Exactly solvable pieces for the spin-1/2 Heisenberg model on the Shastry–Sutherland lattice, J = (1/4, 1)

Spins 1/2 sit on the infinite Shastry–Sutherland lattice (a square lattice with orthogonal diagonal dimers, equivalent to the tiling 3².4.3.4). Its 2D cell has four sites (A1 to A4), and A2(−1,0) is A2 shifted by (−1,0) cells. Each cell's ten bonds form two symmetry classes:
class 1, J₁ = 1/4: A1–A2, A1–A2(−1,0), A1–A3, A1–A3(0,1), A2–A4, A2–A4(0,1), A3–A4, A3–A4(−1,0) (making a connected net)
class 2, J₂ = 1: A1–A4(−1,1), A2–A3 (making dimers)
H = Σ J Sᵢ·Sⱼ counts each bond once, with ħ = 1. Bound the ground-state energy per site, e.

Decimal bounds are rounded outwards (lower ones down, upper ones up). Gaps and percentages come from the printed numbers.

Let cₖ be the mean of ⟨S·S⟩ over class k. The classes have 2 and 1/2 bonds per site, so e = (1/2)c₁ + (1/2)c₂. An operator inequality on a small piece, averaged over its symmetry copies, constrains c₁ and c₂ in any state. Minimizing e under such constraints gives a lower bound. A piece's sites are numbered as listed, and a sum of spins shares its letter with its quantum number.

Single bonds allow −3/4 ≤ c₁, c₂ ≤ 1/4, so e ≥ −3/4, with the optimum c = (−3/4, −3/4).

Stars.
(a) On the two-arm star {A1, A2, A4(−1,1)}, K = S₂+S₃ and T = S₁+K give S₁·K = (1/2)T(T+1) − (1/2)K(K+1) − 3/8, with minimum −1 at (K, T) = (1, 1/2) (next 0 at (0, 1/2), then 1/2 at (1, 3/2)). Its bonds 1–2 (class 1) and 1–3 (class 2) give c₁ + c₂ ≥ −1, which the last optimum's −3/2 violates.
By (a), e = (1/2)(c₁ + c₂) ≥ −1/2, now at c = (−1/4, −3/4).

Simplices.
(b) On the triangle {A1, A2, A3}, T = S₁+S₂+S₃ gives S₁·S₂ + S₁·S₃ + S₂·S₃ = (1/2)T(T+1) − 9/8, with minimum −3/4 at T = 1/2 (next 3/4 at 3/2). Its bonds 1–2, 1–3 (class 1) and 2–3 (class 2) give 2c₁ + c₂ ≥ −3/4, which the last optimum's −5/4 violates.
By c₂ ≥ −3/4 and (b), e = (1/4)c₂ + (1/4)(2c₁ + c₂) ≥ −3/16 − 3/16 = −3/8, now at c = (0, −3/4).

Complete multipartite pieces.
(c) On the square {A1, A4, A2, A3} (opposite corners first), K = S₁+S₂, L = S₃+S₄ and T = K+L give K·L = (1/2)T(T+1) − (1/2)L(L+1) − (1/2)K(K+1), with minimum −2 at (K, L, T) = (1, 1, 0) (next −1 at (1, 1, 1)). Its four bonds of class 1 give 4c₁ ≥ −2, which the last optimum's 0 satisfies.
They gain nothing, as c = (0, −3/4) still satisfies the one inequality kept for these pieces.

Pieces with weighted inner bonds gain nothing, as c = (0, −3/4) still satisfies all 29 inequalities kept for these pieces, which aren't listed here.

Trial states give upper bounds.
Point the spins in a plane, with A1 at 0°, A2 at 105°, A3 at 255°, A4 at 0°, and turn them by 0° and 210° per cell along the two axes. Then c₁ = (1/4)cos 105° and c₂ = (1/4)cos 150°, so e ≤ −0.1406.
Or isolate the bonds {A1, A4(−1,1)} and {A2, A3}, repeated in every cell. Rotation-averaged ground states make all other bonds vanish. So e ≤ (−2 × 3/4)/4 = −3/8 = −0.375.

Each row keeps the pieces above it, except in the last column. Gaps run from the exact fractions above to the −3/8 of the product of pieces, relative to its magnitude.
pieces added | inequalities kept for these pieces (the strongest for each left side) | e ≥ | gap | e ≥ from these and single bonds
single bonds | 4 | −0.7500 | 100% | −0.7500
stars | 5 | −0.5000 | 33% | −0.5000
simplices | 1 | −0.3750 | 0% | −0.3750
complete multipartite pieces | 1 | −0.3750 | 0% | −0.6250
pieces with weighted inner bonds | 29 | −0.3750 | 0% | −0.3750
The last column also rests on:
  4c₁ + 2c₂ ≥ −3/2, from weights 2 (3–4) and 1 (1–3, 1–4, 2–3, 2–4) on the braced square {A1, A4, A2, A3}
  for complete multipartite pieces, e = (1/2)c₂ + (1/8)(4c₁) ≥ −3/8 − 1/4 = −5/8
  for pieces with weighted inner bonds, e = (1/4)c₂ + (1/8)(4c₁ + 2c₂) ≥ −3/16 − 3/16 = −3/8
Of the inequalities kept in all rows together, 32 aren't printed above, as no bound in the table needs them.

The bounds meet, so e = −3/8 and the product of pieces is an exact ground state. With e ≤ −3/8, single bonds and the lettered inequalities force c₁ = 0; c₂ = −3/4. Separable pairs have c₂ ≥ −1/4, so there are entangled bonds in class 2.

Varying J₁ alone also uses:
  8c₁ + c₂ ≥ −11/4, from weights 2 (1–2, 1–3, 1–4, 1–5) and 1 (4–5) on the 5-site piece {A1, A2(−1,0), A3(0,1), A2, A3}
  28c₁ + 9c₂ ≥ −35/4, from weights 6 (1–2, 1–3, 1–4, 1–5, 1–6), 3 (2–3) and 2 (4–5, 4–6) on the 6-site piece {A1, A2, A3, A4(−1,1), A2(−1,0), A3(0,1)}
The bound is then a broken line:
J₁ | optimal c | e ≥
0 to 1/2 | (0, −3/4) | −3/8
1/2 to 7/9 | (−1/5, −7/20) | −7/40 − (2/5)J₁
7/9 to 2 | (−4/11, 7/44) | 7/88 − (8/11)J₁
From J₁ = 0 to 1/2 the bound equals the energy of the product of pieces, which is therefore a ground state there.